Which solvable potential comes closest to a charge with two screening lengths?

In the continuum in three dimensions, H = −½∇² + V(r) in atomic units, with V(r) = −(30e^(−r) + 2e^(−10r))/r. With n radial nodes, bound the levels (n = 0, ℓ = 0), (n = 0, ℓ = 1), (n = 1, ℓ = 0) and (n = 1, ℓ = 1) by pointwise comparison with solvable potentials. Errors, in brackets, are relative to the binding energy.

Bounds are rounded outwards (lower ones down, upper ones up). Errors and the gap come from the printed numbers.

Let U be V plus the centrifugal term. If U − W ≥ c everywhere, min–max puts each level above c plus W's level, and U − W ≤ c puts it below. Each c is proved in interval arithmetic, for rounded parameters. Only some of the forms tried are listed. On each side the last is the best, leaving aside any that barely improves on a simpler one. Errors are measured from the middle of the node count's interval.

For n = 0, ℓ = 0, U = −(30e^(−r) + 2e^(−10r))/r, and a validated node count gives −466.570 < E < −466.569.
- The Coulomb form, W = ½[s(s − 1)/r² − b/r], has the level ½[−b²/(2n + 2s)²]. With s = 1 and b = 64: W = −32/r and U − W ≥ 0, tightest at r = ∞. Adding ½[−(64/2)²] ≈ −512.0 gives E ≥ −512 (9.7%).
- Kratzer, with s = 0.98 and b = 61.2: W = −0.0098/r² − 30.6/r and U − W ≥ −1.6, tightest at r ≈ 0.014 and ∞. Adding ½[−(61.2/1.96)²] ≈ −487.5 gives E ≥ −490 (5.0%).
- The Eckart form, W = ½[s(s − 1)α²/sinh²(αr) − bα coth(αr)], has the level ½[−b²/(2n + 2s)² − α²(n + s)²] if b > 2α(n + s)². With α = 2.8, s = 1 and b = 64: W = −89.6 coth(2.8r) and U − W ≥ 49.164, tightest at r ≈ 0.058. Adding ½[−(64/2)² − 2.8²] ≈ −515.920 gives E ≥ −466.76 (0.041%).
- Coulomb, with s = 1 and b = 63.8: W = −31.9/r and U − W ≤ 43.52, tightest at r ≈ 0.032. Adding ½[−(63.8/2)²] ≈ −508.81 gives E ≤ −465.2 (0.29%).
- Eckart, with α = 1.4, s = 1 and b = 63.9: W = −44.73 coth(1.4r) and U − W ≤ 45.85, tightest at r ≈ 0.025. Adding ½[−(63.9/2)² − 1.4²] ≈ −511.38 gives E ≤ −465.5 (0.23%).
- From above, the search found no gain from moving s away from 1 in the Coulomb form.
The gap is 0.27%. This is how far the two best curves lie from U:
r | 0.0089 | 0.021 | 0.042 | 0.074 | 0.12
probability inside r | 2% | 15% | 50% | 85% | 98%
Eckart, below | 0.58 | 0.32 | 0.05 | 0.06 | 0.71
Eckart, above | 2.28 | 0.07 | 0.45 | 1.93 | 3.85

For n = 0, ℓ = 1, U = −(30e^(−r) + 2e^(−10r))/r + 1/r², and a validated node count gives −89.724 < E < −89.723.
- Kratzer, with s = 1.79 and b = 49.9: W = 0.70705/r² − 24.95/r and U − W ≥ −0.3, tightest at r ≈ 0.090 and ∞. Adding ½[−(49.9/3.58)²] ≈ −97.14 gives E ≥ −97.5 (8.7%).
- Eckart, with α = 1.7, s = 1.99 and b = 62.7: W = 2.8467945/sinh²(1.7r) − 53.295 coth(1.7r) and U − W ≥ 39.873, tightest at r ≈ 0.22. Adding ½[−(62.7/3.98)² − 3.383²] ≈ −129.813 gives E ≥ −89.94 (0.24%).
- Coulomb, with s = 2 and b = 62.1: W = 1/r² − 31.05/r and U − W ≤ 32.02, tightest at r ≈ 0.13. Adding ½[−(62.1/4)²] ≈ −120.51 gives E ≤ −88.4 (1.5%).
- Eckart, with α = 1.1, s = 2 and b = 62.5: W = 1.21/sinh²(1.1r) − 34.375 coth(1.1r) and U − W ≤ 35.594, tightest at r ≈ 0.13. Adding ½[−(62.5/4)² − 2.2²] ≈ −124.490 gives E ≤ −88.89 (0.93%).

For n = 1, ℓ = 0, U = −(30e^(−r) + 2e^(−10r))/r, and a validated node count gives −91.178 < E < −91.177.
- Coulomb, with s = 1 and b = 64: W = −32/r and U − W ≥ 0, tightest at r = ∞. Adding ½[−(64/4)²] ≈ −128.00 gives E ≥ −128.0 (40%).
- Kratzer, with s = 0.93 and b = 59.1: W = −0.03255/r² − 29.55/r and U − W ≥ 0, tightest at r ≈ 0.027 and ∞. Adding ½[−(59.1/3.86)²] ≈ −117.21 gives E ≥ −117.3 (29%).
- Eckart, with α = 2, s = 1 and b = 64: W = −64 coth(2r) and U − W ≥ 44.273, tightest at r ≈ 0.21. Adding ½[−(64/4)² − 4²] ≈ −136.000 gives E ≥ −91.73 (0.61%).
- Coulomb, with s = 1 and b = 62.1: W = −31.05/r and U − W ≤ 32.02, tightest at r ≈ 0.13. Adding ½[−(62.1/4)²] ≈ −120.51 gives E ≤ −88.4 (3.0%).
- Eckart, with α = 1.1, s = 1 and b = 62.5: W = −34.375 coth(1.1r) and U − W ≤ 35.2, tightest at r ≈ 0.13. Adding ½[−(62.5/4)² − 2.2²] ≈ −124.49 gives E ≤ −89.2 (2.2%).

For n = 1, ℓ = 1, U = −(30e^(−r) + 2e^(−10r))/r + 1/r², and a validated node count gives −26.564 < E < −26.563.
- Kratzer, with s = 1.6 and b = 45.8: W = 0.48/r² − 22.9/r and U − W ≥ 0, tightest at r ≈ 0.13 and ∞. Adding ½[−(45.8/5.2)²] ≈ −38.79 gives E ≥ −38.8 (46%).
- Eckart, with α = 1.2, s = 1.97 and b = 61: W = 1.375848/sinh²(1.2r) − 36.6 coth(1.2r) and U − W ≥ 32.332, tightest at r ≈ 0.47. Adding ½[−(61/5.94)² − 3.564²] ≈ −59.081 gives E ≥ −26.75 (0.70%).
- Coulomb, with s = 2 and b = 58.5: W = 1/r² − 29.25/r and U − W ≤ 23.09, tightest at r ≈ 0.30. Adding ½[−(58.5/6)²] ≈ −47.53 gives E ≤ −24.4 (8.1%).
- Eckart, with α = 0.97, s = 2 and b = 60.4: W = 0.9409/sinh²(0.97r) − 29.294 coth(0.97r) and U − W ≤ 29.4, tightest at r ≈ 0.28 and 6.6. Adding ½[−(60.4/6)² − 2.91²] ≈ −54.90 gives E ≤ −25.5 (4.0%).

By these comparisons, the step from (n = 1, ℓ = 0) up to (n = 0, ℓ = 1) is between −0.8 and 2.9, which leaves their order open.